A spin glass with unequal bonds on the triangular tube, repeating every 21 sites

The infinite triangular tube has sites (0,0,0), (0,1,0), (0,0,1), repeated with period (1,0,0), with metric R² = x² + y² + yz + z². Spins σ = ±1 have H = −Σ J σσ′, with bonds on the pairs at R² = 1. The couplings have period (7,0,0). A cell's sites are a (0,0,0), b (1,0,0), c (2,0,0), d (3,0,0), e (4,0,0), f (5,0,0), g (6,0,0), h (0,1,0), i (1,1,0), j (2,1,0), k (3,1,0), l (4,1,0), m (5,1,0), n (6,1,0), o (0,0,1), p (1,0,1), q (2,0,1), r (3,0,1), s (4,0,1), t (5,0,1), u (6,0,1). Two letters name a bond, which may cross into the next cell. Unless listed, J = 1.

Sample 1: J = −1 on bc, bi, de, dk, es, hn; J = −2 on el, fm, nu; J = 2 on cj, ft, kr, op; J = −3 on lm, st; J = 3 on ao, hi, rs.
Sample 2: J = −1 on bc, dr, st; J = −2 on fm, gn; J = 2 on cd, cj, el, ft, ij, kr, lm, rs; J = −3 on ah, bi, de, nu; J = 3 on cq, ef, hi, kl, ls, mt, pq.
Sample 3: J = −2 on dk, ip, kl; J = 2 on ef, hi, hn, kr, mt, st; J = −3 on nu; J = 3 on cd, de, dr, gn, jk, jq, ls, ou, tu.
Sample 4: J = −1 on de, es, ft, gn, gu, op, ou; J = −2 on ag, dr, fg, jq, lm, mn, pq; J = 2 on dk, jk, mt; J = −3 on ao, cj, qr; J = 3 on ab, bi, fm, hi, ho, ip, kr.

Bound each sample's ground-state energy per cell, E₀, over all configurations of the infinite lattice.

Per cell, E = −S + 2W, where S is the sum of the strengths |J|, and W is that sum over the broken (positive) terms. A loop with a negative product of J is frustrated: it must break a bond. If such loops are weighted so that those through each term add to at most its strength, their total weight is at most W. Those tried here repeat no letter, and loops must close in the infinite lattice.

Sample 1 has S = 59. Its shortest candidates have 3 terms (bip, dkr, fmt, gnu), and the best weights give W ≥ 4. Breaking bi, dk, gn, mt in every cell would pay for these, but gives bcqp no break. Allowing up to 4, 5 terms (12, 32 candidates) gives 6, 7.
The certificate puts weight 1 on dkr, gnu, abih, bcqp, efml, mnut, fmlst. So E₀ ≥ −59 + 2·7 = −45.
Setting σ = +1 only on e, f, g, m, t, u, and reversing all spins with each step of (7,0,0), breaks bc, bi, dk, fm, gn, mn, so W = 7 and E₀ = −45. The shortest loops proved 57% of W. A ground state can break terms with spare strength only at zero density, and here these are ag, ao, cd, cj, de, el, es, fg, ft, hi, hn, ho, ij, ip, jk, jq, kl, kr, lm, op, ou, qr, rs, st.

Sample 2 has S = 74. Its shortest candidates have 3 terms (aho, bip, dkr, fmt), and the best weights give W ≥ 5. Breaking ao, bp, dk, fm in every cell would pay for these, but gives cdrq no break. Allowing up to 4, 5, 6 terms (12, 36, 54 candidates) gives 8, 9, 10.
The certificate puts weight 1 on bip, fmt, cdrq, delk, hnuo, lmts, mnut, efmls, abcqpo, cdelkj. So E₀ ≥ −74 + 2·10 = −54.
Setting σ = −1 only on c, d, h, i, j, n, o, p, q breaks ao, bp, dk, fm, jk, mn, ou, qr, st, so W = 10 and E₀ = −54. The shortest loops proved 50% of W. Strength is spare on ag, ah, bi, cj, cq, de, ef, fg, ft, gn, gu, hi, ij, jq, kl, kr, ls, nu, pq, rs.

Sample 3 has S = 71. Its shortest candidates have 3 terms (bip, dkr, gnu), and the best weights give W ≥ 4. Breaking bi, dk, gu in every cell would pay for these, but gives hipo no break. Allowing up to 4, 5 terms (9, 27 candidates) gives 8, 9.
The certificate puts weight 1 on bip, gnu, cdkj, hnuo, ijqp, klsr, mnut, dkjqr, delkr. So E₀ ≥ −71 + 2·9 = −53.
Setting σ = +1 on the whole cell breaks dk, ip, kl, nu, so W = 9 and E₀ = −53. The shortest loops proved 44% of W.

Sample 4 has S = 72. Its shortest candidates have 3 terms (aho, dkr, els, fmt), and the best weights give W ≥ 5. Breaking ah, dk, el, ft in every cell would pay for these, but gives bcqp no break. Allowing up to 4, 5 terms (16, 36 candidates) gives 11, 12.
The certificate puts weight 1 on aho, dkr, bcji, cdkj, desr, efml, fgnm, hipo, lmts, abiho; 1/2 on fmt, fgut, mnut, fgunm. So E₀ ≥ −72 + 2·12 = −48.
Setting σ = −1 only on c, d, g, o, q breaks bc, dk, es, ft, ho, lm, mn, so W = 12 and E₀ = −48. The shortest loops proved 42% of W. Strength is spare on ab, ag, ao, bi, bp, cj, cq, hi, hn, ip, jk, jq, kl, kr, ou, pq, qr.

All this took 0.3 s, with the cell's loops already listed.